Be³⁺ in a slit ball: hypervirial bounds

In atomic units, H = −½∇² − 4/r acts in the 3D continuum region r < 1, 0 < φ < 2π, with ψ = 0 at r = 1 and ψ = 0 on the flat part of the boundary. The wave function is regular at r = 0. Use moments of the density to locate E, the second level with the angular factor (sin θ)^(1/2) sin(φ/2), and its force on the wall at r = R = 1, meaning −∂E/∂R at fixed potential. Levels are counted within that sector.

Bounds, including intermediate ones, are rounded outwards (lower ones down, upper ones up). Gaps come from the printed numbers.

With r = x and e = 2E, u = r × (radial function) obeys −u″ + Qu = eu, where Q = (3/4)/x² − 8/x. Let ∫u² dx = 1 and w = u′(1)². For g(0) = 0, the commutator with g∂ + ∂g gives ⟨Dg⟩ = g(1)w, where Dg = ½g‴ + 2(e − Q)g′ − Q′g. So
  g = x: w = 2e + 8⟨1/x⟩
  g = x²: w = 4e⟨x⟩ − (3/2)⟨1/x⟩ + 24
  g = x³: w = 6e⟨x²⟩ + 40⟨x⟩
  g = x⁴: w = 8e⟨x³⟩ + (15/2)⟨x⟩ + 56⟨x²⟩
  g = x⁵: w = 10e⟨x⁴⟩ + 24⟨x²⟩ + 72⟨x³⟩
  g = x⁶: w = 12e⟨x⁵⟩ + (105/2)⟨x³⟩ + 88⟨x⁴⟩
  g = x⁷: w = 14e⟨x⁶⟩ + 96⟨x⁴⟩ + 104⟨x⁵⟩
  g = x⁸: w = 16e⟨x⁷⟩ + (315/2)⟨x⁵⟩ + 120⟨x⁶⟩
If Dg > 0 inside and g(1) ≤ 0, the two sides have opposite signs, so no level has that e. Dg is linear in e, so checking two energies excludes all between. The windows below are placed knowing the levels, from local-energy bounds.

g = 5x − 77x² + 255x³ − 227x⁴ − 132x⁵ + 279x⁶ − 103x⁷ has g(1) = 0 and
  x·Dg = e(10x − 308x² + 1530x³ − 1816x⁴ − 1320x⁵ + 3348x⁶ − 1442x⁷) + 311/2 − 1848x + (16995/2)x² − 15880x³ + (10287/2)x⁴ + 14664x⁵ − 10712x⁶.
At e = 6 that is 311/2 − 1788x + (13299/2)x² − 6700x³ − (11505/2)x⁴ + 6744x⁵ + 9376x⁶ − 8652x⁷, which stays above 1.2 on 0 < x < 1, coming closest near x = 0.64.
At e = 8 that is 311/2 − 1768x + (12067/2)x² − 3640x³ − (18769/2)x⁴ + 4104x⁵ + 16072x⁶ − 11536x⁷, which stays above 1.1 on 0 < x < 1, coming closest near x = 0.21.
This excludes 6 ≤ e ≤ 8.

g = x + 3x² − 189x³ + 1050x⁴ − 2405x⁵ + 2733x⁶ − 1533x⁷ + 340x⁸ has g(1) = 0 and
  x·Dg = e(2x + 12x² − 1134x³ + 8400x⁴ − 24050x⁵ + 32796x⁶ − 21462x⁷ + 5440x⁸) + 7/2 + 72x + 315x² + 1080x³ − (59355/2)x⁴ + 93336x⁵ − 105882x⁶ + 40800x⁷.
At e = 13 that is 7/2 + 98x + 471x² − 13662x³ + (159045/2)x⁴ − 219314x⁵ + 320466x⁶ − 238206x⁷ + 70720x⁸, which stays above 1.6 on 0 < x < 1, coming closest near x = 0.49.
At e = 18 that is 7/2 + 108x + 531x² − 19332x³ + (243045/2)x⁴ − 339564x⁵ + 484446x⁶ − 345516x⁷ + 97920x⁸, which stays above 0.16 on 0 < x < 1, coming closest near x = 0.69.
This excludes 13 ≤ e ≤ 18.

Local-energy bounds show that the second level is the only one between e = 18 and 53, with the next Δ ≈ 51.6 higher. For each degree of g, linear programs extend chains of excluded windows inwards from those two values until the steps become small, each aimed part of the way to the known level and checked exactly. On what is left, any g with g(1) = 1 puts w between the extremes of Dg.
degree | new windows | e ≥ | e ≤ | gap/Δ | w ≥ | w ≤ | seconds
4 | 0 | 18 | 53 | 0.68 | – | – | 0.05
6 | 0 | 18 | 53 | 0.68 | – | – | 0.07
8 | 1 | 20 | 53 | 0.64 | – | – | 0.1
10 | 5 | 26 | 53 | 0.52 | – | – | 0.2
12 | 18 | 27.10 | 27.56 | 0.0089 | 76.73 | 77.65 | 0.7
14 | 13 | 27.30 | 27.41 | 0.0021 | 77.12 | 77.34 | 0.6
16 | 8 | 27.332 | 27.404 | 0.0014 | 77.18 | 77.33 | 0.7
The best of these give 13.666 ≤ E ≤ 13.702, and the force w/(2R³) = w/2 lies between 38.590 and 38.665.

The eigenfunction has e ≈ 27.39, ⟨1/x⟩ ≈ 2.815, ⟨x⟩ ≈ 0.5250 and ⟨x²⟩ ≈ 0.3426 (uncertified), so the first relation reads w ≈ 54.78 + 22.52 ≈ 77.3.